Bound states of a tree with eleven attractive vertices and four leads

The wires are AB, BE, DF, EG, GH, GJ, HI, IK, LM of length 1; BC, CD, KL of length 2. Half-infinite leads start at E, G (two of them) and J. A continuous ψ has the energy ∫ψ′² + Σαψ(vertex)², with α = −3/2 at B, C, F, H, I, J and K; α = −1 at L and M; α = −1/2 at D and E; α = 0 at A and G. Count the levels λ = −κ² below the continuum, and bound them.

Bounds on λ and κ are rounded outwards (lower ones down, upper ones up), and for the supersolution κ coth κℓ is rounded down and κ/sinh κℓ up. Percentages and factors come from the printed bounds, and are rounded up.

For given vertex values, named after the vertices, the least energy is approached with ψ linear on the wires and nearly constant on the leads:

A² + B² − C²/2 + D² + 3E²/2 − F²/2 + 3G² + H²/2 + I²/2 − J²/2 + L²/2 − 2AB − BC − 2BE − CD − 2DF − 2EG − 2GH − 2GJ − 2HI − 2IK − KL − 2LM
= (A − B)² − (1/2)(F + 2D)² + 3(D − C/6)² − (7/12)(C + 6B/7)² + (3/7)(B − 7E/3)² − (5/6)(E + 6G/5)² − (1/2)(J + 2G)² + (31/5)(G − 5H/31)² + (21/62)(H − 62I/21)² − (103/42)(I + 42K/103)² + (42/103)(K − 103L/84)² − (19/168)(L + 168M/19)² + (168/19)M².

With six negative squares, there are exactly six negative levels.

Cutting every wire at its midpoint lowers all levels, and forcing ψ = 0 at a vertex's neighbours raises the lowest. Either way, each attractive vertex is left at the centre of a star, whose κ solves one equation.

vertex | cut star | pinned star
B | κ[2 tanh(κ/2) + tanh(κ)] = 3/2, κ ≤ 0.935 | unbound: Σ1/ℓ = 5/2 ≥ 3/2
C | κ[2 tanh(κ)] = 3/2, κ ≤ 0.991 | κ[2 coth(2κ)] = 3/2, κ ≥ 0.643
D | κ[tanh(κ/2) + tanh(κ)] = 1/2, κ ≤ 0.602 | unbound: Σ1/ℓ = 3/2 ≥ 1/2
E | κ[1 + 2 tanh(κ/2)] = 1/2, κ ≤ 0.367 | unbound: Σ1/ℓ = 2 ≥ 1/2
F | κ[tanh(κ/2)] = 3/2, κ ≤ 1.981 | κ[coth(κ)] = 3/2, κ ≥ 1.28
H, I | κ[2 tanh(κ/2)] = 3/2, κ ≤ 1.307 | unbound: Σ1/ℓ = 2 ≥ 3/2
J | κ[1 + tanh(κ/2)] = 3/2, κ ≤ 1.021 | κ[1 + coth(κ)] = 3/2, κ ≥ 0.437
K | κ[tanh(κ/2) + tanh(κ)] = 3/2, κ ≤ 1.133 | unbound: Σ1/ℓ = 3/2 ≥ 3/2
L | κ[tanh(κ/2) + tanh(κ)] = 1, κ ≤ 0.888 | unbound: Σ1/ℓ = 3/2 ≥ 1
M | κ[tanh(κ/2)] = 1, κ ≤ 1.544 | unbound: Σ1/ℓ = 1 ≥ 1

So −3.93 ≤ λ₁ ≤ −1.63.

For given vertex values, the least energy plus κ²∫ψ² is a quadratic form. Its matrix Q has the diagonal α + κ×(leads) + Σκ coth κℓ and the off-diagonals −κ/sinh κℓ. At κ = 1.53, (κ coth κℓ, κ/sinh κℓ) is (1.680, 0.696) for ℓ = 1; (1.536, 0.144) for ℓ = 2. Rounded down and applied to (1, 1, 2, 15, 1, 58, 1, 1, 1, 1, 1, 1, 2), Q gives

A: 1.680×1 − 0.696×1 = 0.984
B: 3.396×1 − 0.696×(1 + 1) − 0.144×2 = 1.716
C: 1.572×2 − 0.144×(1 + 15) = 0.84
D: 2.716×15 − 0.144×2 − 0.696×58 = 0.084
E: 4.390×1 − 0.696×(1 + 1) = 2.998
F: 0.180×58 − 0.696×15 = 0
G: 8.100×1 − 0.696×(1 + 1 + 1) = 6.012
H: 1.860×1 − 0.696×(1 + 1) = 0.468
I: 1.860×1 − 0.696×(1 + 1) = 0.468
J: 1.710×1 − 0.696×1 = 1.014
K: 1.716×1 − 0.696×1 − 0.144×1 = 0.876
L: 2.216×1 − 0.144×1 − 0.696×2 = 0.68
M: 0.680×2 − 0.696×1 = 0.664

Such a positive vector with no negative row (a supersolution) makes Q positive semidefinite, so λ₁ ≥ −2.3409. In general Q has one negative pivot for each level below −κ². Take the pivots from A to M.

At κ = 1.529 they are 1.68, 3.11, 1.56, 2.70, 4.23, 0.00074, 7.98, 1.80, 1.59, 1.65, 1.41, 2.20, 0.460, and at 1.528 the negative one is F's −0.00032, so −2.3379 ≤ λ₁ ≤ −2.3347.
At κ = 1.183 they are 1.43, 2.11, 0.884, 2.08, 3.23, −0.380, 6.45, 1.26, 0.847, 0.999, 0.373, 1.50, 0.00079, and at 1.182 the negative ones are F's −0.38 and M's −0.0012, so −1.3995 ≤ λ₂ ≤ −1.3971.
At κ = 1.085 they are 1.36, 1.84, 0.693, 1.89, 2.92, −0.498, 6.03, 1.12, 0.615, 0.813, −0.151, 1.90, 0.0033, and at 1.084 the negative ones are F's −0.50, K's −0.16 and M's −0.0013, so −1.1773 ≤ λ₃ ≤ −1.1750.
At κ = 0.776 they are 1.19, 1.05, 0.085, 0.142, −9.50, 0.197, 2.46, 0.552, −0.602, 0.433, 0.329, 0.682, −1.01, and at 0.775 the negative ones are E's −14, I's −1.4, K's −0.59 and M's −0.47, so −0.6022 ≤ λ₄ ≤ −0.6006.
At κ = 0.623 they are 1.13, 0.706, −0.245, 1.98, 1.88, −0.899, 4.20, 0.543, −0.869, 0.110, −0.021, 8.28, 0.020, and at 0.622 the negative ones are C's −0.25, F's −0.90, I's −0.87, K's −0.046 and M's −0.085, so −0.3882 ≤ λ₅ ≤ −0.3868.
At κ = 0.254 they are 1.02, 0.127, −2.22, 1.17, −0.198, 1.03, −2.75, 0.898, −0.547, 0.271, −0.00053, 434, 0.019, and at 0.253 the negative ones are C's −2.2, E's −0.21, G's −3.0, I's −0.58, K's −0.10 and M's −0.32, so −0.06452 ≤ λ₆ ≤ −0.06400.

Against those upper bounds, κ² of the deepest cut stars overstates the binding energies by at most 69%, 71%, 46%, a factor of 2.9, a factor of 3.4 and a factor of 17, and the supersolution, with κ set just above the numerical ground state's, overstates the first by at most 0.27%.

With R the inverse of the zero-energy form's matrix, changing one α by −1/Rᵥᵥ makes that form singular, and a level passes through zero.

vertex | α | Rᵥᵥ | the count becomes
A | 0 | −4/3 | 5 for α ≥ 3/4
B | −3/2 | −7/3 | 5 for α ≥ −15/14 ≈ −1.07
C | −3/2 | −24/7 | 5 for α ≥ −29/24 ≈ −1.21
D | −1/2 | 5/21 | 7 for α < −47/10 ≈ −4.70
E | −1/2 | −6/7 | 5 for α ≥ 2/3
F | −3/2 | −22/21 | 5 for α ≥ −6/11 ≈ −0.545
G | 0 | 5/21 | 7 for α < −21/5
H | −3/2 | 62/21 | 7 for α < −57/31 ≈ −1.84
I | −3/2 | 0 | 6 for every α
J | −3/2 | −22/21 | 5 for α ≥ −6/11 ≈ −0.545
K | −3/2 | 103/42 | 7 for α < −393/206 ≈ −1.91
L | −1 | 0 | 6 for every α
M | −1 | 19/168 | 7 for α < −187/19 ≈ −9.84